The spin of seven strongly repelling electrons on an eight-dot piece of the triangular lattice

The dots, with one orbital each, lie on a triangular grid:

 1   2   3   4
       5   6   7
         8

The 12 nearest-neighbour bonds are 1–2–3–4, 5–6–7, 2–5, 3–5, 3–6, 4–6, 4–7, 5–8 and 6–8. The Hamiltonian is H = −t Σ hᵢⱼ + U Σ nᵢ↑nᵢ↓, where hᵢⱼ = Σσ (c†ᵢσ cⱼσ + h.c.) hops along a bond. Here t = 1, so energies are in units of t.

This finite Hubbard model holds seven electrons, and E(S) is its lowest energy with total spin S. Which spin does the ground state have at large U, and from which U on can that be proved?

Each U that suffices for the proof is rounded up, as are bounds marked ≤. Ratios come from the printed numbers.

The one-electron levels are −3.46602, −1.46825, −0.80805, −0.06723, 0.80405, 1.37116, 1.67108 and 1.96327. The fully polarized state fills the lowest seven, for an energy of −1.9633 at any U. There is one hole, and the product of the matrix elements −t is negative around the loop through dots 2, 3 and 5, so Nagaoka's sign condition fails. Let T be the hopping, P project on states with no doubly occupied dot, and Q = 1 − P. At U = ∞ only PTP is left.

S | multiplets in P | in Q | lowest of T | lowest of PTP
1/2 | 112 | 2240 | −11.5519 | −2.9467
3/2 | 112 | 1232 | −9.9398 | −2.9084
5/2 | 48 | 168 | −7.1004 | −2.7086
7/2 | 8 | 0 | −1.9633 | −1.9633

The doublet wins at U = ∞, and since that state feels no repulsion, its energy E* ≈ −2.9467 is an upper bound at every U. For another spin, let γ be the height of PTP above E*, and κ the depth of T below E*, so that Q(H − E*)Q ≥ U − κ. With B = QTP, the Schur complement shows that this spin lies above E* once U > κ + ‖B(PTP − E*)⁻¹B†‖, and more crudely once U > κ + ‖B‖²/γ. For S = 3/2 the crude value is about 6.9931 + 22.491/0.0383. Keeping all of QHQ gives the exact U at which the spin passes E*. Each value is rounded up and verified (1.2 s in all), and covers every larger U. S = 7/2 has no states in Q, and stays above E*.

S | κ | γ | ‖B‖² | U that suffices: crude | with the resolvent | with all of QHQ
3/2 | 6.9931 | 0.0383 | 22.491 | 595 | 559 | 551
5/2 | 4.1537 | 0.2381 | 15.555 | 69.5 | 67.7 | 62.2

So the ground state is a doublet for every U ≥ 551. The crude test asks for 1.08 times that, and the resolvent for 1.01 times. The doublet's own energy is lower at finite U, and an upper bound found at one U holds for all smaller U. Using it in place of E* extends the proof a step at a time.

from U | E(1/2) ≤ | first other spin to reach it | proved down to U
551 | −2.9903 | 3/2 | 258
258 | −3.0402 | 3/2 | 160
160 | −3.0980 | 3/2 | 111
111 | −3.1656 | 3/2 | 81.4
81.4 | −3.2460 | 3/2 | 61.9
61.9 | −3.3409 | 3/2 | 48.1
48.1 | −3.4543 | 3/2 | 37.9
37.9 | −3.5903 | 3/2 | 30.1

Together these prove S = 1/2 for all U ≥ 30.1, where we stop. Uncertified values of E(S) − E*, for the spins that depend on U, are:

U | S = 1/2 | S = 3/2 | S = 5/2
10 | −2.259 | −1.837 | −1.058
20 | −1.200 | −0.968 | −0.468
50 | −0.488 | −0.378 | −0.057
100 | −0.243 | −0.171 | 0.089
200 | −0.121 | −0.067 | 0.163
500 | −0.048 | −0.004 | 0.208
1000 | −0.024 | 0.017 | 0.223

Other electron numbers N < 8 go the same way. Near ties at U = ∞ are left undecided.

N | E* | other S | κ | γ | ‖B‖² | U with the resolvent | with all of QHQ
2 | −5.6513 (S = 0) | 1 | −0.7170 | 0.7170 | 0.00 | 0 | 0
3 | −6.4727 (S = 1/2) | 3/2 | −0.7304 | 0.7304 | 0.00 | 0 | 0
4 | −6.5976 (S = 1) | 0 | 3.2709 | 0.0163 | 22.53 | 810 | 803
4 | the same | 2 | −0.7881 | 0.7881 | 0.00 | 0 | 0
5 | −6.0455 (S = 1/2) | 3/2 | 3.2301 | 0.0377 | 16.82 | 396 | 390
5 | the same | 5/2 | −1.0400 | 1.0400 | 0.00 | 0 | 0
6 | −4.981 (S = 0 or 1, within 0.01) | – | – | – | – | – | –